A characteristic polynomial for the spin-1/2 XXZ model on a hexagon

The bonds ⟨ij⟩ are 1–2, 1–6, 2–3, 3–4, 4–5, 5–6. H = Σ J [SᵢˣSⱼˣ + SᵢʸSⱼʸ + Δ SᵢᶻSⱼᶻ], in the sector whose total Sᶻ is N below its maximum. Enclose the lowest eigenvalue E₀ for
  (a) N = 2; J = 4; Δ = 3
  (b) N = 2; J = 4; Δ = 1
  (c) N = 2; J = 4; Δ = −1/2
  (d) N = 2; J = 4; Δ = 4

Bounds are rounded outwards (lower ones down, upper ones up). Percentages come from the rounded numbers as printed.

(a) Turn sites 1, 3 and 5 by π about z, which reverses the sign of the transverse terms (Marshall). No off-diagonal element is positive, so by Perron–Frobenius some ground state is nonnegative and has every symmetry. Up to the site permutations (1 2 3 4 5 6) and (1 3)(4 6), the amplitudes (with their weights) are ψ₁ on ↓↓↑↑↑↑ (6), ψ₂ on ↓↑↓↑↑↑ (6), ψ₃ on ↓↑↑↓↑↑ (3). The weight w counts the configurations that share an amplitude. H is symmetric for the squared norm Σ wψ², and ⟨H⟩ = Σ wψ(Hψ)/Σ wψ². On the amplitudes, H acts as
  (Hψ)₁ = 6ψ₁ − 4ψ₂
  (Hψ)₂ = −4ψ₁ − 6ψ₂ − 4ψ₃
  (Hψ)₃ = −8ψ₂ − 6ψ₃
The sums of the principal minors, size by size, are 6 − 6 − 6 = −6; −52 − 36 + 4 = −84; 120. So q(x) = det(x − H) = x³ + 6x² − 84x − 120.

Expand about a whole number just below the spectrum: q(−13 + u) = u³ − 33u² + 267u − 211. The roots u are real because H is Hermitian, and positive because the signs alternate. With cₖ the coefficient of uᵏ, Σ 1/u = −c₁/c₀ and Σ 1/u² = (c₁² − 2c₀c₂)/c₀², and each sum exceeds the term of the lowest root. Σ 1/u = 267/211 gives E₀ ≥ −12.2098 (Newton's step), and Σ 1/u² = (267² − 2·211·33)/211² gives E₀ ≥ −13 + 211/√57363 ≥ −12.1191. The quotient of the sums is a weighted mean of the roots, so E₀ ≤ −13 + 267·211/57363 ≤ −12.0178. The trial state ψ = (2, 9, 12) has Hψ = (−24, −110, −144) and ⟨H⟩ = (−288 − 5940 − 5184)/(24 + 486 + 432) = −1902/157 ≤ −12.1146.

Hence −12.1191 ≤ E₀ ≤ −12.1146, a gap of 0.074% of the trial energy's depth below the best unsymmetrized configuration (at −6). Numerically (uncertified) E₀ ≈ −12.11567, so the lower bound has 76% of the slack.

(b) Now
  (Hψ)₁ = 2ψ₁ − 4ψ₂
  (Hψ)₂ = −4ψ₁ − 2ψ₂ − 4ψ₃
  (Hψ)₃ = −8ψ₂ − 2ψ₃
The minors add to 2 − 2 − 2 = −2; −20 − 4 − 28 = −52; −24. So q(x) = x³ + 2x² − 52x + 24 = (x − 6)(x² + 8x − 4). The lowest root is E₀ = −4 − 2√5 ≈ −8.4721.

(c) Now
  (Hψ)₁ = −ψ₁ − 4ψ₂
  (Hψ)₂ = −4ψ₁ + ψ₂ − 4ψ₃
  (Hψ)₃ = −8ψ₂ + ψ₃
The minors add to −1 + 1 + 1 = 1; −17 − 1 − 31 = −49; 15. So q(x) = x³ − x² − 49x − 15.

Now q(−7 + u) = u³ − 22u² + 112u − 64. The roots u are real because H is Hermitian, and positive because the signs alternate. With cₖ the coefficient of uᵏ, Σ 1/u = −c₁/c₀ and Σ 1/u² = (c₁² − 2c₀c₂)/c₀², and each sum exceeds the term of the lowest root. Σ 1/u = 7/4 gives E₀ ≥ −6.4286, and Σ 1/u² = (112² − 2·64·22)/64² gives E₀ ≥ −7 + 64/√9728 ≥ −6.3512. Their quotient gives E₀ ≤ −7 + 112·64/9728 ≤ −6.2631. The trial state ψ = (6, 8, 9) has Hψ = (−38, −52, −55) and ⟨H⟩ = (−1368 − 2496 − 1485)/(216 + 384 + 243) = −1783/281 ≤ −6.3451.

Hence −6.3512 ≤ E₀ ≤ −6.3451, a gap of 0.11% of the trial energy's depth below the best unsymmetrized configuration (at −1). Numerically E₀ ≈ −6.34740, so the lower bound has 62% of the slack.

(d) Now
  (Hψ)₁ = 8ψ₁ − 4ψ₂
  (Hψ)₂ = −4ψ₁ − 8ψ₂ − 4ψ₃
  (Hψ)₃ = −8ψ₂ − 8ψ₃
The minors add to 8 − 8 − 8 = −8; −80 − 64 + 32 = −112; 384. So q(x) = x³ + 8x² − 112x − 384.

Now q(−15 + u) = u³ − 37u² + 323u − 279. Σ 1/u = 323/279 gives E₀ ≥ −14.1363, and Σ 1/u² = (323² − 2·279·37)/279² gives E₀ ≥ −15 + 279/√83683 ≥ −14.0356. Their quotient gives E₀ ≤ −15 + 323·279/83683 ≤ −13.9231. The trial state ψ = (1, 6, 8) has Hψ = (−16, −84, −112) and ⟨H⟩ = (−96 − 3024 − 2688)/(6 + 216 + 192) = −968/69 ≤ −14.0289.

Hence −14.0356 ≤ E₀ ≤ −14.0289, a gap of 0.11% of the trial energy's depth below the best unsymmetrized configuration (at −8). Numerically E₀ ≈ −14.03161, so the lower bound has 60% of the slack.